The Jordan–Wigner solution of the XY model in a field on an open chain of four sites

Each site has a spin ½ with Pauli matrices X, Y, Z, and a string is a product of these. Enclose the lowest eigenvalue E₀ of
  (a) H = −X₁X₂ + X₂X₃ − X₃X₄ − Y₁Y₂ − Y₂Y₃ − Y₃Y₄ − 3Z₁ − Z₂ − Z₃ − 3Z₄
  (b) H = −X₁X₂ − X₂X₃ − X₃X₄ − 3Y₁Y₂ − 3Y₂Y₃ − 3Y₃Y₄ − Z₁ − Z₂ − Z₃ − Z₄
  (c) H = 2X₁X₂ + 2X₂X₃ + 2X₃X₄ + Y₁Y₂ + Y₂Y₃ + Y₃Y₄ − Z₁ − Z₂ − Z₃ − Z₄
  (d) H = −X₁X₂ + 2X₂X₃ − X₃X₄ − Y₁Y₂ + 2Y₂Y₃ − Y₃Y₄ − Z₁ − Z₂ − Z₃ − Z₄

Bounds, including intermediate ones, are rounded outwards (lower ones down, upper ones up). Percentages come from the rounded numbers as printed.

(a) Let aⱼ = Z₁⋯Zⱼ₋₁Xⱼ and bⱼ = Z₁⋯Zⱼ₋₁Yⱼ, which all anticommute and square to 1. Then X₁X₂ = ia₂b₁, X₂X₃ = ia₃b₂, X₃X₄ = ia₄b₃, Y₁Y₂ = ia₁b₂, Y₂Y₃ = ia₂b₃, Y₃Y₄ = ia₃b₄, Z₁ = −ia₁b₁, Z₂ = −ia₂b₂, Z₃ = −ia₃b₃, Z₄ = −ia₄b₄. So H = Σ Mⱼₖ iaⱼbₖ. Rotating the a's and the b's separately makes M diagonal, so the levels are Σ ±ε over its singular values ε.

Here M = [[3, −1, 0, 0], [−1, 1, −1, 0], [0, 1, 1, −1], [0, 0, −1, 3]] and MMᵀ = [[10, −4, −1, 0], [−4, 3, 0, 1], [−1, 0, 3, −4], [0, 1, −4, 10]], with characteristic polynomial x⁴ − 26x³ + 195x² − 338x + 169 = (x² − 13x + 13)². Its roots x = ε² give
  ε² = 13/2 − 3√13/2, so 1.044 < ε < 1.045, twice
  ε² = 13/2 + 3√13/2, so 3.45 < ε < 3.451, twice
The lowest level is at least −1.045 − 1.045 − 3.451 − 3.451 = −8.992 and at most −8.988.

So −8.992 ≤ E₀ ≤ −8.988, and the gap 2ε to the next level is at least 2.088. The term-by-term bound, −14, is 56% deeper than this lower bound.

(b) Here M = [[1, −3, 0, 0], [−1, 1, −3, 0], [0, −1, 1, −3], [0, 0, −1, 1]] and MMᵀ = [[10, −4, 3, 0], [−4, 11, −4, 3], [3, −4, 11, −4], [0, 3, −4, 2]], with characteristic polynomial x⁴ − 34x³ + 339x² − 1042x + 1. Its roots x = ε² give
  0.03 < ε < 0.04, where it goes from about 0.062 to −0.67
  2.55 < ε < 2.56, where it goes from about −1.1 to 6.6
  2.89 < ε < 2.9, where it goes from about 2.9 to −6.9
  4.37 < ε < 4.38, where it goes from about −60 to 169
The lowest level is at least −0.04 − 2.56 − 2.9 − 4.38 = −9.88 and at most −9.840.

So −9.880 ≤ E₀ ≤ −9.840, and the gap 2ε to the next level is at least 0.06. The term-by-term bound, −16, is 62% deeper than this lower bound.

(c) Here M = [[1, 1, 0, 0], [2, 1, 1, 0], [0, 2, 1, 1], [0, 0, 2, 1]] and MMᵀ = [[2, 3, 2, 0], [3, 6, 3, 2], [2, 3, 6, 3], [0, 2, 3, 5]], with characteristic polynomial x⁴ − 19x³ + 95x² − 134x + 1. Its roots x = ε² give
  0.08 < ε < 0.09, where it goes from about 0.15 to −0.079
  1.56 < ε < 1.57, where it goes from about −1.2 to 0.27
  2.12 < ε < 2.13, where it goes from about 0.82 to −2.2
  3.46 < ε < 3.47, where it goes from about −47 to 12
The lowest level is at least −0.09 − 1.57 − 2.13 − 3.47 = −7.26 and at most −7.220.

So −7.260 ≤ E₀ ≤ −7.220, and the gap 2ε to the next level is at least 0.16. The term-by-term bound, −13, is 79% deeper than this lower bound.

(d) Here M = [[1, −1, 0, 0], [−1, 1, 2, 0], [0, 2, 1, −1], [0, 0, −1, 1]] and MMᵀ = [[2, −2, −2, 0], [−2, 6, 4, −2], [−2, 4, 6, −2], [0, −2, −2, 2]], with characteristic polynomial x⁴ − 16x³ + 56x² − 64x + 16 = (x − 2)²(x² − 12x + 4). Its roots x = ε² give
  ε² = 2, so ε = √2, twice
  ε² = 6 − 4√2, so 0.585 < ε < 0.586
  ε² = 6 + 4√2, so 3.414 < ε < 3.415
The lowest level is at least −0.586 − √2 − √2 − 3.415 = −4001/1000 − 2√2 ≥ −6.830 and at most −6.827.

So −6.830 ≤ E₀ ≤ −6.827, and the gap 2ε to the next level is at least 1.17. The term-by-term bound, −12, is 76% deeper than this lower bound.